Rotating before bounding: five Pauli strings on five qubits

Each site has a spin ½ with Pauli matrices X, Y, Z, and a string is a product of these. Enclose the lowest eigenvalue E₀ of
  (a) H = Z₅ + Z₁X₂ − Z₁X₄ + Y₂Y₄ + X₃X₅
  (b) H = −Z₅ − Z₁X₂ + Z₁X₄ − 2Y₂Y₄ − 2X₃X₅
  (c) H = Z₅ + 2Z₁X₂ + 2Z₁X₄ + 2Y₂Y₄ + 2X₃X₅
  (d) H = −3Z₅ + 4Z₁X₂ − 4Z₁X₄ − 4Y₂Y₄ + 3X₃X₅

Bounds, including intermediate ones, are rounded outwards (lower ones down, upper ones up). Percentages come from the rounded numbers as printed.

(a) A sum Σ aP of mutually anticommuting strings squares to Σ a², so it is at least −√(Σ a²). Splitting the terms into such groups,
  −Z₁X₄ + Y₂Y₄ ≥ −√(1 + 1) = −√2
  X₃X₅ + Z₅ ≥ −√(1 + 1) = −√2
  Z₁X₂ ≥ −1
and E₀ ≥ −1 − 2√2 ≥ −3.8285.

A unitary U = exp(iθG/2) keeps the spectrum but changes this bound, so G and θ can be chosen to improve it. A string P that anticommutes with G becomes U†PU = cP + i·sPG, where c = cos θ and s = sin θ. G = Z₁Y₂Z₄ with c = 0.6, s = 0.8 sends
  Z₁X₂ → 0.6Z₁X₂ − 0.8Z₂Z₄, −Z₁X₄ → −0.6Z₁X₄ − 0.8Y₂Y₄, Y₂Y₄ → 0.6Y₂Y₄ − 0.8Z₁X₄
and gives H′ = Z₅ + 0.6Z₁X₂ − 0.8Z₂Z₄ − 1.4Z₁X₄ − 0.2Y₂Y₄ + X₃X₅.

Grouping again,
  0.6Z₁X₂ − 0.2Y₂Y₄ ≥ −0.633
  −1.4Z₁X₄ − 0.8Z₂Z₄ ≥ −1.613
  X₃X₅ + Z₅ ≥ −1.415
so E₀ ≥ −3.661.

For an upper bound, use the original H and take these blocks side by side (unnormalized, with Z = 1 on ↑):
  3|↑↑↑⟩ + 5|↑↑↓⟩ − 5|↑↓↑⟩ − 3|↑↓↓⟩ on sites 1, 2 and 4, with ⟨Z₁X₂⟩ = −15/17, ⟨Z₁X₄⟩ = 15/17, ⟨Y₂Y₄⟩ = −8/17
  2|↑↑⟩ − 5|↓↓⟩ on sites 3 and 5, with ⟨Z₅⟩ = −21/29, ⟨X₃X₅⟩ = −20/29
A term's mean is the product of its parts' means in the blocks. This gives ⟨H⟩ = −21/29 − 15/17 − 15/17 − 8/17 − 20/29 = −1799/493 ≤ −3.6490.

Hence −3.661 ≤ E₀ ≤ −3.6490, a gap of 0.33% of the trial energy's depth below the spectrum's mean (at 0). Numerically (uncertified) E₀ ≈ −3.6503, so the lower bound has 89% of the slack.

(b) Grouping the terms,
  Z₁X₄ − 2Y₂Y₄ ≥ −√(1 + 4) = −√5
  −2X₃X₅ − Z₅ ≥ −√(4 + 1) = −√5
  −Z₁X₂ ≥ −1
and E₀ ≥ −1 − 2√5 ≥ −5.4722.

G = Z₁Y₂Z₄ with c = 0.96, s = −0.28 sends
  −Z₁X₂ → −0.96Z₁X₂ − 0.28Z₂Z₄, Z₁X₄ → 0.96Z₁X₄ − 0.28Y₂Y₄, −2Y₂Y₄ → −1.92Y₂Y₄ − 0.56Z₁X₄
and gives H′ = −Z₅ − 0.96Z₁X₂ − 0.28Z₂Z₄ + 0.4Z₁X₄ − 2.2Y₂Y₄ − 2X₃X₅.

Grouping again,
  −0.96Z₁X₂ − 2.2Y₂Y₄ ≥ −2.401
  0.4Z₁X₄ − 0.28Z₂Z₄ ≥ −0.489
  −2X₃X₅ − Z₅ ≥ −2.237
so E₀ ≥ −5.127.

For an upper bound, use the original H and take these blocks side by side:
  5|↑↑↑⟩ − 2|↑↑↓⟩ + 2|↑↓↑⟩ − 5|↑↓↓⟩ on sites 1, 2 and 4, with ⟨Z₁X₂⟩ = 20/29, ⟨Z₁X₄⟩ = −20/29, ⟨Y₂Y₄⟩ = 21/29
  3|↑↑⟩ + 2|↓↓⟩ on sites 3 and 5, with ⟨Z₅⟩ = 5/13, ⟨X₃X₅⟩ = 12/13
This gives ⟨H⟩ = −5/13 − 20/29 − 20/29 − 2·(21/29) − 2·(12/13) = −1907/377 ≤ −5.0583.

Hence −5.127 ≤ E₀ ≤ −5.0583, a gap of 1.4% of the trial energy's depth below the spectrum's mean (at 0). Numerically E₀ ≈ −5.0645, so the lower bound has 91% of the slack.

(c) Grouping the terms,
  2Z₁X₄ + 2Y₂Y₄ ≥ −√(4 + 4) = −2√2
  2X₃X₅ + Z₅ ≥ −√(4 + 1) = −√5
  2Z₁X₂ ≥ −2
and E₀ ≥ −2 − 2√2 − √5 ≥ −7.0645.

G = Z₁Y₂Z₄ with c = 0.6, s = −0.8 sends
  2Z₁X₂ → 1.2Z₁X₂ + 1.6Z₂Z₄, 2Z₁X₄ → 1.2Z₁X₄ − 1.6Y₂Y₄, 2Y₂Y₄ → 1.2Y₂Y₄ + 1.6Z₁X₄
and gives H′ = Z₅ + 1.2Z₁X₂ + 1.6Z₂Z₄ + 2.8Z₁X₄ − 0.4Y₂Y₄ + 2X₃X₅.

Grouping again,
  1.2Z₁X₂ − 0.4Y₂Y₄ ≥ −1.265
  2.8Z₁X₄ + 1.6Z₂Z₄ ≥ −3.225
  2X₃X₅ + Z₅ ≥ −2.237
so E₀ ≥ −6.727.

For an upper bound, use the original H and take these blocks side by side:
  5|↑↑↑⟩ − 3|↑↑↓⟩ − 3|↑↓↑⟩ + 5|↑↓↓⟩ on sites 1, 2 and 4, with ⟨Z₁X₂⟩ = ⟨Z₁X₄⟩ = −15/17, ⟨Y₂Y₄⟩ = −8/17
  2|↑↑⟩ − 3|↓↓⟩ on sites 3 and 5, with ⟨Z₅⟩ = −5/13, ⟨X₃X₅⟩ = −12/13
This gives ⟨H⟩ = −5/13 + 2·(−15/17) + 2·(−15/17) + 2·(−8/17) + 2·(−12/13) = −1481/221 ≤ −6.7013.

Hence −6.727 ≤ E₀ ≤ −6.7013, a gap of 0.38% of the trial energy's depth below the spectrum's mean (at 0). Numerically E₀ ≈ −6.7082, so the lower bound has 73% of the slack.

(d) Grouping the terms,
  −4Z₁X₄ − 4Y₂Y₄ ≥ −√(16 + 16) = −4√2
  3X₃X₅ − 3Z₅ ≥ −√(9 + 9) = −3√2
  4Z₁X₂ ≥ −4
and E₀ ≥ −4 − 7√2 ≥ −13.8995.

G = Z₁Y₂Z₄ with c = 0.6, s = −0.8 sends
  4Z₁X₂ → 2.4Z₁X₂ + 3.2Z₂Z₄, −4Z₁X₄ → −2.4Z₁X₄ + 3.2Y₂Y₄, −4Y₂Y₄ → −2.4Y₂Y₄ − 3.2Z₁X₄
and gives H′ = −3Z₅ + 2.4Z₁X₂ + 3.2Z₂Z₄ − 5.6Z₁X₄ + 0.8Y₂Y₄ + 3X₃X₅.

Grouping again,
  2.4Z₁X₂ + 0.8Y₂Y₄ ≥ −2.53
  −5.6Z₁X₄ + 3.2Z₂Z₄ ≥ −6.45
  3X₃X₅ − 3Z₅ ≥ −4.243
so E₀ ≥ −13.223.

For an upper bound, use the original H and take these blocks side by side:
  5|↑↑↑⟩ + 3|↑↑↓⟩ − 3|↑↓↑⟩ − 5|↑↓↓⟩ on sites 1, 2 and 4, with ⟨Z₁X₂⟩ = −15/17, ⟨Z₁X₄⟩ = 15/17, ⟨Y₂Y₄⟩ = 8/17
  5|↑↑⟩ − 2|↓↓⟩ on sites 3 and 5, with ⟨Z₅⟩ = 21/29, ⟨X₃X₅⟩ = −20/29
This gives ⟨H⟩ = −3·(21/29) + 4·(−15/17) − 4·(15/17) − 4·(8/17) + 3·(−20/29) = −6499/493 ≤ −13.1825.

Hence −13.223 ≤ E₀ ≤ −13.1825, a gap of 0.31% of the trial energy's depth below the spectrum's mean (at 0). Numerically E₀ ≈ −13.1869, so the lower bound has 89% of the slack.